Traces of powers of H for six Pauli strings on four qubits

Each site has a spin ½ with Pauli matrices X, Y, Z, and a string is a product of these. From symmetries and four moments of the spectrum, bound the lowest eigenvalue E₀ of
  (a) H = Y₂ + 2Z₁Y₂ + Y₂Z₄ − Z₁Z₂Z₃ − 2X₁Y₂Y₃ + X₁X₂Z₄
  (b) H = Y₂ − Z₁Y₂ − Y₂Z₄ + Z₁Z₂Z₃ + X₁Y₂Y₃ + X₁X₂Z₄
  (c) H = Y₂ − Z₁Y₂ + Y₂Z₄ + Z₁Z₂Z₃ − 2X₁Y₂Y₃ − X₁X₂Z₄

Bounds are rounded outwards (lower ones down, upper ones up). Percentages come from the rounded numbers as printed.

(a) Let τ be the trace divided by 16, which picks out the constant term. Then τ(H) = 0 and τ(H²) = 1 + 4 + 1 + 1 + 4 + 1 = 12. The commuting pairs give
  2(Y₂)(2Z₁Y₂) = 4Z₁
  2(Y₂)(Y₂Z₄) = 2Z₄
  2(Y₂)(−2X₁Y₂Y₃) = −4X₁Y₃
  2(2Z₁Y₂)(Y₂Z₄) = 4Z₁Z₄
  2(2Z₁Y₂)(X₁X₂Z₄) = 4Y₁Z₂Z₄
  2(Y₂Z₄)(−2X₁Y₂Y₃) = −4X₁Y₃Z₄
  2(−Z₁Z₂Z₃)(X₁X₂Z₄) = 2Y₁Y₂Z₃Z₄
so H² = 12 + 4Z₁ + 2Z₄ − 4X₁Y₃ + 4Z₁Z₄ + 4Y₁Z₂Z₄ − 4X₁Y₃Z₄ + 2Y₁Y₂Z₃Z₄. Pairing equal strings, τ(H³) = 0 and τ(H⁴) = 12² + 4² + 2² + 4² + 4² + 4² + 4² + 2² = 232.

By Samuelson's inequality, a value taken by a fraction w of a list is within √(variance·(1/w − 1)) of its mean. With w = 1/16, E₀ ≥ −√(12·15) = −6√5 ≥ −13.4165.

The string Z₂Y₃ anticommutes with every term, so −E₀ is a level of equal multiplicity, and E₀² fills at least 1/8 of the spectrum of H². For H², the variance is τ(H⁴) − τ(H²)². Here the mean is 12 and the variance is 232 − 144 = 88. So E₀² ≤ 12 + √(88·7) = 12 + 2√154, and E₀ ≥ −6.0679.

The best mixed state proportional to (H − b)² has as its energy the lower root of τ(H²)x² − τ(H³)x − τ(H²)². From 12x² − 144 = 0, E₀ ≤ −2√3 ≤ −3.4641. To do better, take these blocks side by side (unnormalized, with Z = 1 on ↑):
  5|↑↑↑⟩ − 4|↑↑↓⟩ − 4i|↑↓↑⟩ + 5i|↑↓↓⟩ − i|↓↑↑⟩ − 3i|↓↑↓⟩ − 3|↓↓↑⟩ − |↓↓↓⟩ on sites 1, 2 and 3, with ⟨Y₂⟩ = −46/51, ⟨X₁X₂⟩ = −22/51, ⟨Z₁Y₂⟩ = −2/3, ⟨X₁Y₂Y₃⟩ = 2/3, ⟨Z₁Z₂Z₃⟩ = 1/3
  |↑⟩ on site 4, with ⟨Z₄⟩ = 1
A term's mean is the product of its parts' means in the blocks. This gives ⟨H⟩ = −46/51 + 2·(−2/3) − 46/51 − 1/3 − 2·(2/3) − 22/51 = −89/17 ≤ −5.2352.

Hence −6.0679 ≤ E₀ ≤ −5.2352, a gap of 16% of the trial energy's depth below the spectrum's mean (at 0). Numerically (uncertified) E₀ ≈ −5.2361, so the lower bound has over 99% of the slack.

(b) Here τ(H²) = 1 + 1 + 1 + 1 + 1 + 1 = 6. The commuting pairs give
  2(Y₂)(−Z₁Y₂) = −2Z₁
  2(Y₂)(−Y₂Z₄) = −2Z₄
  2(Y₂)(X₁Y₂Y₃) = 2X₁Y₃
  2(−Z₁Y₂)(−Y₂Z₄) = 2Z₁Z₄
  2(−Z₁Y₂)(X₁X₂Z₄) = −2Y₁Z₂Z₄
  2(−Y₂Z₄)(X₁Y₂Y₃) = −2X₁Y₃Z₄
  2(Z₁Z₂Z₃)(X₁X₂Z₄) = −2Y₁Y₂Z₃Z₄
so H² = 6 − 2Z₁ − 2Z₄ + 2X₁Y₃ + 2Z₁Z₄ − 2Y₁Z₂Z₄ − 2X₁Y₃Z₄ − 2Y₁Y₂Z₃Z₄. Pairing equal strings, τ(H³) = 0 and τ(H⁴) = 6² + 2² + 2² + 2² + 2² + 2² + 2² + 2² = 64.

With w = 1/16, E₀ ≥ −√(6·15) = −3√10 ≥ −9.4869.

The string Z₂Y₃ anticommutes with every term, so E₀² fills at least 1/8 of the spectrum of H². Here the mean is 6 and the variance is 64 − 36 = 28. So E₀² ≤ 6 + √(28·7) = 20, and E₀ ≥ −2√5 ≥ −4.4722.

From 6x² − 36 = 0, E₀ ≤ −√6 ≤ −2.4494. To do better, take these blocks side by side:
  |↑↑↑⟩ + 4|↑↑↓⟩ − 4i|↑↓↑⟩ − i|↑↓↓⟩ − 6i|↓↑↑⟩ + 4i|↓↑↓⟩ − 4|↓↓↑⟩ + 6|↓↓↓⟩ on sites 1, 2 and 3, with ⟨Y₂⟩ = −56/69, ⟨X₁X₂⟩ = ⟨Z₁Y₂⟩ = 40/69, ⟨X₁Y₂Y₃⟩ = −44/69, ⟨Z₁Z₂Z₃⟩ = −35/69
  |↓⟩ on site 4, with ⟨Z₄⟩ = −1
This gives ⟨H⟩ = −56/69 − 40/69 − (−56/69)·(−1) − 35/69 − 44/69 + (40/69)·(−1) = −271/69 ≤ −3.9275.

Hence −4.4722 ≤ E₀ ≤ −3.9275, a gap of 14% of the trial energy's depth below the spectrum's mean (at 0). Numerically E₀ ≈ −3.9349, so the lower bound has 99% of the slack.

(c) Here τ(H²) = 1 + 1 + 1 + 1 + 4 + 1 = 9. The commuting pairs give
  2(Y₂)(−Z₁Y₂) = −2Z₁
  2(Y₂)(Y₂Z₄) = 2Z₄
  2(Y₂)(−2X₁Y₂Y₃) = −4X₁Y₃
  2(−Z₁Y₂)(Y₂Z₄) = −2Z₁Z₄
  2(−Z₁Y₂)(−X₁X₂Z₄) = 2Y₁Z₂Z₄
  2(Y₂Z₄)(−2X₁Y₂Y₃) = −4X₁Y₃Z₄
  2(Z₁Z₂Z₃)(−X₁X₂Z₄) = 2Y₁Y₂Z₃Z₄
so H² = 9 − 2Z₁ + 2Z₄ − 4X₁Y₃ − 2Z₁Z₄ + 2Y₁Z₂Z₄ − 4X₁Y₃Z₄ + 2Y₁Y₂Z₃Z₄. Pairing equal strings, τ(H³) = 0 and τ(H⁴) = 9² + 2² + 2² + 4² + 2² + 2² + 4² + 2² = 133.

With w = 1/16, E₀ ≥ −√(9·15) = −3√15 ≥ −11.6190.

The string Z₂Y₃ anticommutes with every term, so E₀² fills at least 1/8 of the spectrum of H². Here the mean is 9 and the variance is 133 − 81 = 52. So E₀² ≤ 9 + √(52·7) = 9 + 2√91, and E₀ ≥ −5.299.

From 9x² − 81 = 0, E₀ ≤ −3. To do better, take these blocks side by side:
  |↑↑↑⟩ − 2|↑↑↓⟩ − 2i|↑↓↑⟩ + i|↑↓↓⟩ − 3i|↓↑↑⟩ − 2i|↓↑↓⟩ − 2|↓↓↑⟩ − 3|↓↓↓⟩ on sites 1, 2 and 3, with ⟨Y₂⟩ = −8/9, ⟨X₁X₂⟩ = ⟨Z₁Y₂⟩ = 4/9, ⟨X₁Y₂Y₃⟩ = 7/9, ⟨Z₁Z₂Z₃⟩ = −4/9
  |↑⟩ on site 4, with ⟨Z₄⟩ = 1
This gives ⟨H⟩ = −8/9 − 4/9 − 8/9 − 4/9 − 2·(7/9) − 4/9 = −14/3 ≤ −4.6666.

Hence −5.299 ≤ E₀ ≤ −4.6666, a gap of 14% of the trial energy's depth below the spectrum's mean (at 0). Numerically E₀ ≈ −4.6856, so the lower bound has 97% of the slack.